7 repelling beads joined by 9 springs

Classical beads a to g move in three dimensions. Each of the springs ab, ac, bc, bd, cd, de, df, ef, eg has the energy r²/2, and each of the 21 pairs of beads adds 1/r², r being their distance. Springs can cross. Enclose the lowest energy E₀.

Bounds are rounded outwards (lower ones down, upper ones up), the best c down, and energies in other dimensions up. Gaps come from the printed bounds.

For any w > 0, 1/r² ≥ m(w) − wr²/2 with m = √(2w), and equality at w = 2/r⁴. Giving each pair a weight w leaves Σ m(w) plus a quadratic form in the positions, with the matrix Ω = L − L(w), where L is the springs' graph Laplacian and L(w) that of the weights. So Ω ⪰ 0 proves E₀ ≥ Σ m(w).

Equal weights. The degrees are 2, 3, 3, 4, 3, 2, 1, and det(λ − L) = λ(λ − 3)(λ − 4)(λ⁴ − 11λ³ + 38λ² − 44λ + 14). Its lowest nonzero root, 0.514, must cover the eigenvalue 7w of L(w), so w = 0.07342 (rounded down) and E₀ ≥ 8.04.

Paths. There are 9, 7, 4, 1 pairs at graph distances D = 1, 2, 3, 4. Try w = c/D⁴. By Cauchy–Schwarz a pair's r² is at most D times the sum of r² along a shortest path, so it loads each spring there by c/D³, shared equally among such paths. The loads, divided by c, are
de: 1 + 3/8 + 3/27 + 1/64 = 1.5017
bd cd: 1 + (5/2)/8 + 2/27 + (1/2)/64 = 1.3944
eg: 1 + 2/8 + 2/27 + 1/64 = 1.3397
df: 1 + 2/8 + 1/27 = 1.287
ef: 1 + 1/8 = 1.125
ab ac: 1 + (1/2)/8 + 1/27 + (1/2)/64 = 1.1073
bc: 1
Loads up to 1 keep Ω ⪰ 0, so c ≈ 0.6659. The unrounded c gives m ≈ 1.1540, 0.2885, 0.1282, 0.0721 and E₀ ≥ 12.99. Testing Ω directly allows c = 0.7309, for 13.61.

Free weights. E is convex in the Gram matrix of the beads, so its minimum in 6 dimensions is easy to find, and its unrounded distances give the best w, here rounded down.
pairs | D | r | w | m
ab ac | 1 | 1.230 | 0.872 | 1.32061
bc | 1 | 1.141 | 1.18 | 1.53623
bd cd | 1 | 1.324 | 0.651 | 1.14105
de | 1 | 1.359 | 0.587 | 1.08351
df | 1 | 1.268 | 0.774 | 1.24419
ef | 1 | 1.207 | 0.942 | 1.37259
eg | 1 | 1.286 | 0.73 | 1.20830
ad | 2 | 2.285 | 0.0733 | 0.38288
be ce | 2 | 2.570 | 0.0458 | 0.30265
bf cf | 2 | 2.432 | 0.0571 | 0.33793
dg | 2 | 2.610 | 0.0431 | 0.29360
fg | 2 | 2.342 | 0.0664 | 0.36442
ae | 3 | 3.582 | 0.0121 | 0.15556
af | 3 | 3.420 | 0.0146 | 0.17088
bg cg | 3 | 3.728 | 0.0103 | 0.14353
ag | 4 | 4.718 | 0.00403 | 0.08978
Ω has the diagonal 0.152, 0.184, 0.184, 1.221, 0.637, 0.089, 0.136, and exact elimination finds only the positive pivots 0.152, 0.08, 0.007, 0.07, 0.02, 0.0002. So E₀ ≥ 14.3934. Weights of 14 digits (<0.01 s) give 14.398674, and with the best of 150 descents in 3D,
14.398674 ≤ E₀ ≤ 14.398675.

Relative to the upper bound, the gap is 44% with equal weights, 9.8% with paths, 5.5% with the best c and under 0.0001% with free weights. The relaxed optimum spans 3 dimensions (numerically), with Σx² = 16.4, 1.73, 0.651 along its principal axes. The best energies found in 1D (16.6014) and in 2D (14.4087) obey the same bound.